Quantum energy of scalar vibrations on a two-dimensional net with coordination 3 and 4 at T = 1/2

The infinite net has sites A, B and C in each cell (r₁,r₂). The bonds are A–B, A–C, A–C(0,−1), B–C(1,−1), B–C(1,1) and their translates, where a bare letter means cell 0. Each site has one displacement u, with mass 1 on A, B and 2 on C. Bonds have energy ½κ(u − u′)², with κ = 1 on every bond. With ħ and Boltzmann's constant 1, bound W, the excess of the quantum over the classical mean energy per mode.

Bounds are rounded outwards (lower ones down, upper ones up), and the gaps between them come from the printed numbers. The factor by which the site weights grow is rounded up to a multiple of 1/2.

W is the mean of g = T(y coth y − 1), y = √x, over the eigenvalues x = ω² of D, the matrix of force constants with each row divided by the mass of its site. As a sum of 2Tx/(x + ν²) over Matsubara frequencies ν, g(x) has derivatives of alternating sign. The absolute entries of D map the site weights (3, 3, 2) to (16, 16, 10), at most 11/2 times as much, so x ≤ 11/2.

Each of the two sites A and B has two springs to mass 2 and one spring to mass 1, so Dᵢᵢ = 3 and (D²)ᵢᵢ = 3² + 2×1/2 + 1 = 11.
Site C has four springs to mass 1, so Dᵢᵢ = 2 and (D²)ᵢᵢ = 2² + 4×1/2 = 6.

For k = 0, 1, …, the moments mₖ = ⟨xᵏ⟩ begin 1, 8/3, 28/3, 110/3, 458/3, 1973/3, 17381/6, 155537/12. The means of (11/2 − x)xᵏ begin 17/6, 16/3, 44/3, 49, 182, 2161/3.

A Gauss, Radau or Lobatto rule replaces the spectrum by a few weighted nodes with the same moments up to order K, fixing none, one or both ends of x's range as nodes. The others are the roots of a polynomial that is orthogonal under the weight which vanishes at those ends. The rule integrates a Hermite interpolant of g, whose remainder has one sign, so rules with a node at 0 give lower bounds and the others upper bounds.
K = 1: Lobatto gives (17/33) g(0) + (16/33) g(11/2), so W ≥ 0.336.
   Gauss gives g(8/3), so W ≤ 0.382.
K = 2: Radau gives (5/21) g(0) + (16/21) g(7/2), so W ≥ 0.3663.
   Radau gives (289/369) g(32/17) + (80/369) g(11/2) ≈ 0.21953 + 0.15053, so W ≤ 0.3701.
K = 3: Lobatto gives (59/363) g(0) + (256/363) g(11/4) + (16/121) g(11/2) ≈ 0 + 0.27615 + 0.09181, so W ≥ 0.36796.
   Gauss, from the roots of 10x² − 53x + 48, gives 0.4944 g((53 − √889)/20) + 0.5056 g((53 + √889)/20) ≈ 0.08887 + 0.27950, so W ≤ 0.36837.
K = 4: Radau, from the roots of 24x² − 146x + 181, gives (47/543) g(0) + 0.49944016 g((73 − √985)/24) + 0.41400367 g((73 + √985)/24) ≈ 0 + 0.1299996 + 0.2382400, so W ≥ 0.368239.
   Radau, from the roots of 236x² − 1091x + 832, gives 0.4116662 g(0.9633553) + 0.52472894 g(3.659526) + 0.063604838 g(11/2) ≈ 0.0622071 + 0.2619033 + 0.0441633, so W ≤ 0.368274.

Gaps are relative to the last row's midpoint, W ≈ 0.368.
K | W ≥ | W ≤ | gap/W
5 | 0.3682533 | 0.3682572 | 0.0011%
6 | 0.36825594 | 0.36825628 | 9.2×10⁻⁵%
These rules and 20 exact moments took 0.05 s. The Wigner–Kirkwood series begins 4/9 − 14/135 + 22/567 − 229/14175 ≈ 0.3634. At K = 6, knowing only x ≤ 11 gives W ≤ 0.36825652, and having no ceiling W ≤ 0.36825713, which multiply the gap by 1.7 and 3.5.

The derivatives of √x and ln x alternate too, so the K = 6 rules put the zero-point energy per mode at 0.7707 ≤ ⟨ω⟩/2 ≤ 0.7766. For the classical free energy T⟨ln(ω/T)⟩ they give only the upper bound 0.5348, since the lower rule has a node at ω = 0.